Levels of the one-dimensional well (1 + |x| − 0.25x²)e^(−|x|), from integrals of the potential

On the whole line, H = −d²/dx² − g v(x), with v = (1 + |x| − 0.25x²)e^(−|x|). Write its levels as −κ², with κ₁ > κ₂ > …. Bound κ₁ for g = 0.1, 0.4, 0.86, 1.5, 3 and 8, using only integrals of v and its derivatives. Relative errors are in brackets.

Bounds are rounded outwards (lower ones down, upper ones up). Percentages come from the printed numbers.

The Faddeev–Zakharov trace identities say that Σκ = I₁ + m₀, Σκ³ = I₃ − 3m₂, Σκ⁵ = I₅ + 5m₄ and Σκ⁷ = I₇ − 7m₆. The I are the Korteweg–de Vries integrals below, and mₙ = −∫₀^∞ kⁿ ln|t(k)| dk/π, where t is the transmission amplitude. Since |t| ≤ 1, the mₙ are moments of a positive measure, and dropping them gives bounds that alternate in direction.

Here, for x > 0, v′ = x(x − 6)e^(−x)/4 and v″ = −(6 − 8x + x²)e^(−x)/4. Over the whole line, and enclosed in interval arithmetic,
∫v = 3
∫v² = 63/32 = 1.96875
∫v³ = 745/486 ≈ 1.5329218
∫v⁴ = 337539/262144 ≈ 1.287609
∫v′² = 21/32 = 0.65625
∫vv′² = 185/486 ≈ 0.3806584
∫v″² = 31/32 = 0.96875

I₁ = (1/4)∫gv ≈ 0.7500000g
I₃ = (3/16)∫g²v² ≈ 0.3691406g²
I₅ = (5/32)∫(g³v³ − g²v′²/2) ≈ 0.2395190g³ − 0.05126953g²
I₇ = (35/256)∫(g⁴v⁴ − 2g³vv′² + g²v″²/5) ≈ 0.1760403g⁴ − 0.1040863g³ + 0.02648926g²

For g ≤ 0.86 there is exactly one level: I₁ > 0 requires one, a wall at x = 0 removes at most one, and a validated node count finds none on either side of it. So κ₁ lies above I₁ and I₅^(1/5) (if I₅ > 0), and below I₃^(1/3) and I₇^(1/7). Cauchy–Schwarz does better: m₂² ≤ m₀m₄ raises the lower bound, and m₄² ≤ m₂m₆ lowers the upper one. Errors are measured from the middle of the node count's interval.
- g = 0.1: the four integrals are about 0.0750000, 0.00369141, −0.000273176 and 0.000178410. So κ₁ is above 0.075 (41%), and below 0.155 (22%) and 0.292 (131%). Cauchy–Schwarz leaves 0.091 (28%) to 0.147 (16%), and node counting gives 0.1265 < κ₁ < 0.1266.
- g = 0.4: the four integrals are about 0.300000, 0.0590625, 0.00712609 and 0.00208339. So κ₁ is above 0.300 (21%) and 0.3720 (2.3%), and below 0.3895 (2.2%) and 0.414 (8.7%). Cauchy–Schwarz leaves 0.3750 (1.6%) to 0.3853 (1.1%), and node counting gives 0.38094 < κ₁ < 0.38095.
- g = 0.86: the four integrals are about 0.645000, 0.273016, 0.114429 and 0.0496822. So κ₁ is above 0.6450 (0.55%) and 0.64819 (0.060%), and below 0.64873 (0.023%) and 0.6513 (0.42%). Cauchy–Schwarz leaves 0.64826 (0.049%) to 0.648651 (0.011%), and node counting gives 0.6485777 < κ₁ < 0.6485779.

With any number of levels, κ₁³ ≤ I₃, κ₁⁷ ≤ I₇ and κ₁² ≥ I₅/I₃. If κ₁³ has to exceed I₃/2, then κ₁⁵ + (I₃ − κ₁³)^(5/3) ≥ I₅ is stronger.
- g = 1.5: the four integrals are about 1.12500, 0.830566, 0.693020 and 0.599514. So κ₁ is below 0.940 (1.2%) and 0.92952 (0.060%), and above 0.913 (1.7%) and 0.92850 (0.049%). As I₁ exceeds the best upper bound, there are at least two levels. Node counting gives 0.928958 < κ₁ < 0.928959, and numerically κ ≈ 0.9290 and 0.2906, whose cubes make up 99% of I₃.
- g = 3: the four integrals are about 2.25000, 3.32227, 6.00559 and 11.6873. So κ₁ is below 1.493 (5.3%) and 1.4208 (0.21%), and above 1.344 (5.2%) and 1.41710 (0.049%). As I₁ exceeds the best upper bound, there are at least two levels. Node counting gives 1.417799 < κ₁ < 1.417800, and numerically κ ≈ 1.4178, 0.77425 and 0.13769, whose cubes make up 99.8% of I₃.
- g = 8: the four integrals are about 6.00000, 23.6250, 119.352 and 669.464. So κ₁ is below 2.87 (15%) and 2.534 (1.7%), and above 2.24 (10%). As I₁ exceeds twice the best upper bound, there are at least three levels. Node counting gives 2.4921 < κ₁ < 2.4922, and numerically κ ≈ 2.4922, 1.8282, 1.2214 and 0.59258, whose cubes make up 99.98% of I₃.